Two-electron density-matrix bounds for CrMo at 2.2 Å, (12e, 12o)

The bond is stretched from 1.82 to 2.2 Å. H is the Coulomb Hamiltonian of 12 electrons in the 12 natural orbitals of a ¹A₁ CASSCF/def2-SVP (core potential on Mo) solution, with 13 inner orbitals (7 a₁, 3 b₁, 3 b₂) kept full. This finite model is defined by its integrals in double precision, and its lower bounds say nothing about the continuum.

Orbitals (C2v labels; main atomic weights):
1 (a₁): σ; Mo 5s 46%, Cr 4s 44%
2 (b₁), 3 (b₂): π; Mo 4d 52%, Cr 3d 47%
4 (a₁): σ; Mo 4d 46%, Cr 3d 44%
5 (a₁), 6 (a₂): δ; Mo 4d 50%, Cr 3d 50%
7 (a₁), 8 (a₂): δ*; Cr 3d 50%, Mo 4d 50%
9 (a₁): σ*; Cr 3d 49%, Mo 4d 45%
10 (b₁), 11 (b₂): π*; Cr 3d 52%, Mo 4d 47%
12 (a₁): σ*; Cr 4s 48%, Mo 5s 44%

The determinant Φ with occupations |222222000000⟩ lies at −1109.9179 hartree. E is H's lowest singlet eigenvalue, in millihartree (mEh) from there, and −E will be called the correlation energy. How closely does each positivity condition bound E, and what does it forbid?

Energy bounds are rounded outwards (lower ones down, upper ones up). The gaps and percentages that follow come from the printed numbers, and are rounded down where marked ≥.

⟨H⟩ is linear in the one- and two-electron density matrices (the moments), so its minimum under conditions that every state obeys is a lower bound, here certified in interval arithmetic. The minimizing moments are called the optimum. With annihilators a, occupations n = a†a and their total N, ⟨B†B⟩ ≥ 0 for any linear combination B of monomials aa (D), a†a† (Q) or a†a (G). For aaa (T1) or a†aa (T2), the three-electron terms cancel in ⟨B†B + BB†⟩ ≥ 0. The moments are spin-invariant, and obey the sum rules ⟨X(N − 12)⟩ = ⟨XS_z⟩ = 0 for X = 1 or a†a. So the 12 electrons form 21 singlet and 45 triplet pairs, as do the 12 holes. The 1,482 distinct moments fill blocks of these sizes.
operators | A₁ | A₂ | B₁ | B₂
D, Q, spin 0 | 30 | 16 | 16 | 16
D, Q, spin 1 | 18 | 16 | 16 | 16
G, spin 0 | 48 | 32 | 32 | 32
G, spin 1 | 48 | 32 | 32 | 32
T1, spin 1/2 | 158 | 138 | 138 | 138
T1, spin 3/2 | 46 | 58 | 58 | 58
T2, spin 1/2 | 480 | 416 | 416 | 416
T2, spin 3/2 | 204 | 196 | 196 | 196

H couples Φ by V = 377 mEh to a function with occupations |222211110000⟩ that lies Δ = 495 above it, so those two alone reach about Δ/2 − √(V² + Δ²/4) = −203. Full CI (57,168 ¹A₁ functions) gives a state Ψ with the leading weights |222222000000⟩ 0.112, |222211110000⟩ 0.062, |222202200000⟩ 0.050, |222220020000⟩ 0.050, |222112101000⟩ 0.026, |222121011000⟩ 0.026 and occupations 1.811, 1.570, 1.570, 1.522, 1.196, 1.196, 0.804, 0.804, 0.477, 0.430, 0.430, 0.191. With such a weight, Φ may lie well above the Hartree–Fock determinant, which would make relative gaps look smaller. Ψ proves E ≤ −807.30 and is numerically exact, so a lower bound's gap to that is its own slack. Among cheaper upper bounds, CISD (199 functions) gives −461, CISDT (1,539 functions) gives −479 and CISDTQ (7,206 functions) gives −676.

In the ladder, Pauli caps each spin orbital at one electron. An eigenvalue is the least value of a condition's mean square over B with coefficients of norm 1, and the last column has those below −10⁻⁵ of the next two conditions, at each optimum.
conditions | E ≥ | gap | gap over −E | seconds | eigenvalues
D | −10753 | 9945.7 | 1232% | 1.6 | Q −5.0, G −23
D+Pauli | −10621 | 9813.7 | 1216% | 2.2 | Q −1.0, G −9.8
DQ | −8761 | 7953.7 | 985% | 1.8 | G −5.0, T1 −0.50
DG | −866.6 | 59.3 | 7.3% | 1.8 | Q −0.11, T1 −0.096
DQG | −861.4 | 54.1 | 6.7% | 2.0 | T1 −0.060, T2 −0.085
DQG+T1 | −843.9 | 36.6 | 4.5% | 4.8 | T2 −0.041
DQG+T2 | −821.91 | 14.61 | 1.8% | 38 | T1 −0.00062
DQG+T1+T2 | −821.87 | 14.57 | 1.8% | 46 | –

D alone lets orbital 9 [σ*] hold 2.77 electrons, and Pauli closes 1.3% of the D gap.

The D+Pauli optimum violates Q, for example on orbital 7 [δ*]. For B = a†₇↑a†₇↓, B†B = (1−n₇↑)(1−n₇↓) = 1 − n₇↑ − n₇↓ + n₇↑n₇↓ has the mean 0.427 in Ψ, but −0.983 in that optimum. In all, Q closes 19% of the D+Pauli gap. Imposing this inequality alone gains next to nothing.

The DQ optimum violates G, for example on orbitals 1, 4 [σ] and 9, 12 [σ*]. Take B₁ = a†₄↓a₉↓ and B₂ = a†₁↑a₁₂↑.
rounded mean of | Ψ | DQ
B₁†B₁ = (1−n₄↓)n₉↓ = n₉↓ − n₄↓n₉↓ | 0.157 | −0.736
B₂†B₂ = (1−n₁↑)n₁₂↑ = n₁₂↑ − n₁↑n₁₂↑ | 0.057 | −0.737
B₁†B₂ = a†₉↓a₄↓a†₁↑a₁₂↑ = −a†₁↑a†₉↓a₁₂↑a₄↓ | 0.022 | 2.206
The last column's −0.737 for B₂ is already impossible, and the cross term makes it worse. For B = B₁ − B₂, ⟨B†B⟩ = −0.736 − 0.737 − 2×2.206 = −5.885, against 0.170 in Ψ. In all, G closes 99.3% of the DQ gap. Imposing this 2×2 block alone gives E ≥ −8740, or 0.3% of the gain from G. All of G on these 4 orbitals gives E ≥ −8712, or 0.6% of that gain.

The DG optimum violates Q, for example on orbitals 4 [σ] and 9 [σ*]. Take B₁ = a†₉↑a†₉↓ and B₂ = a†₄↑a†₄↓.
rounded mean of | Ψ | DG
B₁†B₁ = (1−n₉↑)(1−n₉↓) = 1 − n₉↑ − n₉↓ + n₉↑n₉↓ | 0.630 | 0.699
B₂†B₂ = (1−n₄↑)(1−n₄↓) = 1 − n₄↑ − n₄↓ + n₄↑n₄↓ | 0.107 | 0.072
B₁†B₂ = a₉↓a₉↑a†₄↑a†₄↓ = a†₄↑a†₄↓a₉↓a₉↑ | −0.251 | −0.258
In the last column the cross term's size exceeds the Cauchy–Schwarz limit √(0.699×0.072) = 0.224. For B = B₁ + 3B₂, ⟨B†B⟩ = 0.699 + 9×0.072 − 6×0.258 = −0.201, against 0.087 in Ψ. In all, Q closes 8.8% of the DG gap. Imposing this 2×2 block alone gains next to nothing. All of Q on these 2 orbitals gains next to nothing.

The DQG optimum violates T1, for example on orbitals 2 [π], 5 [δ], 7 [δ*] and 10 [π*]. Take B₁ = a₇↑a₂↓a₂↑ and B₂ = a₁₀↑a₅↓a₂↑ (braces are anticommutators).
rounded mean of | Ψ | DQG
{B₁†, B₁} = n₂↑n₂↓n₇↑ + (1−n₂↑)(1−n₂↓)(1−n₇↑) = 1 − n₂↑ − n₂↓ − n₇↑ + n₂↑n₂↓ + n₂↑n₇↑ + n₂↓n₇↑ | 0.315 | 0.362
{B₂†, B₂} = n₂↑n₅↓n₁₀↑ + (1−n₂↑)(1−n₅↓)(1−n₁₀↑) | 0.091 | 0.027
{B₁†, B₂} = [n₂↑ + (1−n₂↑)]a†₂↓a†₇↑a₁₀↑a₅↓ = a†₂↓a†₇↑a₁₀↑a₅↓ | 0.144 | 0.124
In the last column the cross term's size exceeds the Cauchy–Schwarz limit √(0.362×0.027) = 0.099. For B = B₁ − 3B₂, ⟨B†B + BB†⟩ = 0.362 + 9×0.027 − 6×0.124 = −0.139, against 0.270 in Ψ. In all, T1 closes 32% of the DQG gap. Imposing this 2×2 block alone gains next to nothing. All of T1 on these 4 orbitals gives E ≥ −860.4, or 5.7% of the gain from T1.

The DQG optimum violates T2, for example on orbitals 2 [π], 5 [δ], 7 [δ*] and 10 [π*]. Take B₁ = a†₅↓a₂↓a₂↑ and B₂ = a†₇↑a₁₀↑a₂↑.
rounded mean of | Ψ | DQG
{B₁†, B₁} = n₂↑n₂↓(1−n₅↓) + (1−n₂↑)(1−n₂↓)n₅↓ = n₅↓ + n₂↑n₂↓ − n₂↑n₅↓ − n₂↓n₅↓ | 0.315 | 0.351
{B₂†, B₂} = n₂↑(1−n₇↑)n₁₀↑ + (1−n₂↑)n₇↑(1−n₁₀↑) | 0.091 | 0.029
{B₁†, B₂} = [n₂↑ + (1−n₂↑)]a†₂↓a†₇↑a₁₀↑a₅↓ = a†₂↓a†₇↑a₁₀↑a₅↓ | 0.144 | 0.124
In the last column the cross term's size exceeds the Cauchy–Schwarz limit √(0.351×0.029) = 0.101. For B = B₁ − 3B₂, ⟨B†B + BB†⟩ = 0.351 + 9×0.029 − 6×0.124 = −0.132, against 0.270 in Ψ. In all, T2 closes 73% of the DQG gap. Imposing this 2×2 block alone gains next to nothing. All of T2 on these 4 orbitals gives E ≥ −860.3, or 2.8% of the gain from T2.

T2 closes 60% of the DQG+T1 gap. Its eigenvalue −0.041 at that optimum belongs to B = 0.31 a†₁₀↓a₁₀↑a₄↓ + 0.31 a†₁₁↓a₁₁↑a₄↓ + 0.28 n₉↑a₄↑ + 0.24 a†₉↓a₉↑a₄↓ + 0.20 n₁₀↑a₄↑ + …

The optima's moments, here and above, are uncertified. In this selection, n with no arrow counts both spins, and S is an orbital's spin.
rounded mean of | Ψ | DQG+T1+T2 | DQG+T1 | DQG | DQ
n₁ | 1.811 | 1.811 | 1.818 | 1.817 | 1.000
n₂, n₃ | 1.570 | 1.570 | 1.613 | 1.630 | 1.000
n₄ | 1.522 | 1.534 | 1.580 | 1.597 | 1.000
n₅, n₆ | 1.196 | 1.234 | 1.253 | 1.215 | 1.000
n₇, n₈ | 0.804 | 0.766 | 0.739 | 0.784 | 1.000
n₉ | 0.477 | 0.465 | 0.423 | 0.401 | 1.000
n₁₀, n₁₁ | 0.430 | 0.429 | 0.384 | 0.366 | 1.000
n₁₂ | 0.191 | 0.192 | 0.200 | 0.197 | 1.000
a†₇↑a†₇↓a₅↓a₅↑ | −0.312 | −0.312 | −0.312 | −0.312 | −0.001
a†₉↑a†₉↓a₄↓a₄↑ | −0.251 | −0.242 | −0.238 | −0.249 | −0.044
a†₁₀↑a†₁₀↓a₂↓a₂↑ | −0.250 | −0.244 | −0.252 | −0.283 | −0.015
S₅·S₇ | 0.082 | 0.074 | 0.064 | 0.084 | 1.504
S₇·S₈ | −0.063 | −0.064 | −0.052 | −0.116 | 0.000

So −821.87 ≤ E ≤ −807.30. CISD provably holds at least 461/861.4 ≥ 53.5% of the correlation energy by DQG, and 461/821.87 ≥ 56.0% by DQG+T1+T2.